The best order of 6 unequal inverse-square repellers in a linear harmonic trap

6 classical particles move on the x axis: 3 of kind A (charge q = 1, trap energy 0.5x²), 2 of kind B (charge q = 2, trap energy x²) and 1 of kind C (charge q = 4, trap energy x²). A pair at distance r adds qq′/r². Find the order in the ground state, and enclose its energy E₀.

Bounds, including the cost of other orders, are rounded outwards (lower ones down, upper ones up), and the closest rival's energy down and its slack up. Percentages come from the printed bounds.

Clusters first. Write each trap energy as kx²/2. The k total 9, so Lagrange's identity bounds the trap energy below by Σ_pairs kk′r²/18, and each pair can be minimized alone.
pair | number | energy | best r | minimum
AA | 3 | (1/18)r² + 1/r² | 2.06 | 0.47140
AB | 6 | (1/9)r² + 2/r² | 2.06 | 0.94281
AC | 3 | (1/9)r² + 4/r² | 2.449 | 1.33333
BB | 1 | (2/9)r² + 4/r² | 2.06 | 1.88562
BC | 2 | (2/9)r² + 8/r² | 2.449 | 2.66667
So E₀ ≥ 18.29. The sum of a triple's three such pair energies has the minimum (certified as below) AAA 1.732 (×1), ABA 2.749 (×6), AAC 3.694 (×3), ABB 4.477 (×3), ABC 5.670 (×6), BBC 8.515 (×1). Each pair lies in 4 triples, and dividing the total by 4 gives E₀ ≥ 21.31. The 15 clusters of 4, divided by 6, give 24.07. The 6 clusters of 5, divided by 4, give 26.56.

In a fixed order each pair energy is convex in x′ − x, so it lies above its tangent at trial positions, a constant force 2qq′/r³. The particles then decouple. With G the net force on one from the others, minimizing kx²/2 − Gx gives E ≥ E_trial − Σ (kx − G)²/(2k) for that whole order. Take AABBAC at −2.93, −1.96, −0.93, 0.22, 1.21, 2.55. For each later particle, a row gives the distance, the pair energy and the force on that particle.
A₁ | 0.97, 1.0628, 2.191 | 2, 0.5, 0.5 | 3.15, 0.2016, 0.128 | 4.14, 0.0583, 0.028 | 5.48, 0.1332, 0.049
A₂ | 1.03, 1.8852, 3.661 | 2.18, 0.4208, 0.386 | 3.17, 0.0995, 0.063 | 4.51, 0.1967, 0.087
B₃ | 1.15, 3.0246, 5.26 | 2.14, 0.4367, 0.408 | 3.48, 0.6606, 0.38
B₄ | 0.99, 2.0406, 4.122 | 2.33, 1.4736, 1.265
A₅ | 1.34, 2.2277, 3.325
particle | G | kx | slack
A₁ | −2.896 | −2.93 | 0.00058
A₂ | −2.006 | −1.96 | 0.0011
B₃ | −1.887 | −1.86 | 0.00018
B₄ | 0.387 | 0.44 | 0.00070
A₅ | 1.296 | 1.21 | 0.0037
C₆ | 5.106 | 5.1 | 9.0×10⁻⁶
The rows' pair energies sum to 1.9559 + 2.6022 + 4.1219 + 3.5142 + 2.2277, and the trap adds 14.3611. The minimum for AABBAC is therefore in [28.7767, 28.7830].

trial for AABBAC | lower | upper | gap/E₀
equal spacing 1.1 from −3.05, matched to the equilibrium | 17 | 30 | 45%
equilibrium rounded to 0.1 | 26.9 | 28.9 | 6.9%
equilibrium rounded to 0.01 | 28.7767 | 28.7830 | 0.022%
equilibrium rounded to 0.001 | 28.78250 | 28.78262 | 0.00042%
Measured from the final upper bound, the cluster bounds leave 36%, 26%, 16% and 7.7%.

The closest rival, AAABBC, taken at −3, −2.06, −1.22, −0.26, 0.9, 2.5, has the unbalanced forces −0.073, 0.169, −0.147, 0.035, 0.06, −0.045, so it can't go below its energy less its slack, 28.978 − 0.030 = 28.948. Certifying all 30 orders (up to reflection) at their equilibria, in interval arithmetic, took 0.04 s. The table has the lowest 14 and the highest two.
rank | order | spacings | E, at least
1 | AABBAC | 0.97, 1.03, 1.15, 1.00, 1.34 | 28.78261
2 | AAABBC | 0.95, 0.83, 0.96, 1.16, 1.60 | 28.977
3 | AABABC | 0.96, 1.02, 0.95, 0.96, 1.58 | 29.057
4 | ABABAC | 1.18, 0.98, 0.95, 0.99, 1.33 | 29.123
5 | ABBAAC | 1.19, 1.18, 0.94, 0.80, 1.31 | 29.177
6 | ABAABC | 1.17, 0.96, 0.77, 0.94, 1.57 | 29.478
7 | AABBCA | 0.96, 1.03, 1.16, 1.47, 1.41 | 29.678
8 | BABAAC | 1.04, 0.97, 0.94, 0.80, 1.31 | 29.85
9 | BAABAC | 1.03, 0.79, 0.93, 0.98, 1.33 | 29.87
10 | ABBACA | 1.19, 1.18, 0.96, 1.23, 1.40 | 29.92
11 | ABABCA | 1.18, 0.98, 0.96, 1.46, 1.41 | 30.00
12 | BBAAAC | 1.26, 0.93, 0.76, 0.79, 1.30 | 30.14
13 | BAAABC | 1.02, 0.78, 0.76, 0.94, 1.57 | 30.25
14 | AACBBA | 0.96, 1.25, 1.41, 1.19, 1.19 | 30.54
29 | BAAACB | 1.02, 0.77, 0.76, 1.15, 1.49 | 32.53
30 | BAACAB | 1.02, 0.79, 1.15, 1.18, 1.04 | 32.61
The first equilibrium's energy is at most 28.78262. So 28.78261 ≤ E₀ ≤ 28.78262, and the ground state is AABBAC. Any inequivalent order costs at least 0.19 more, about 0.66% of E₀.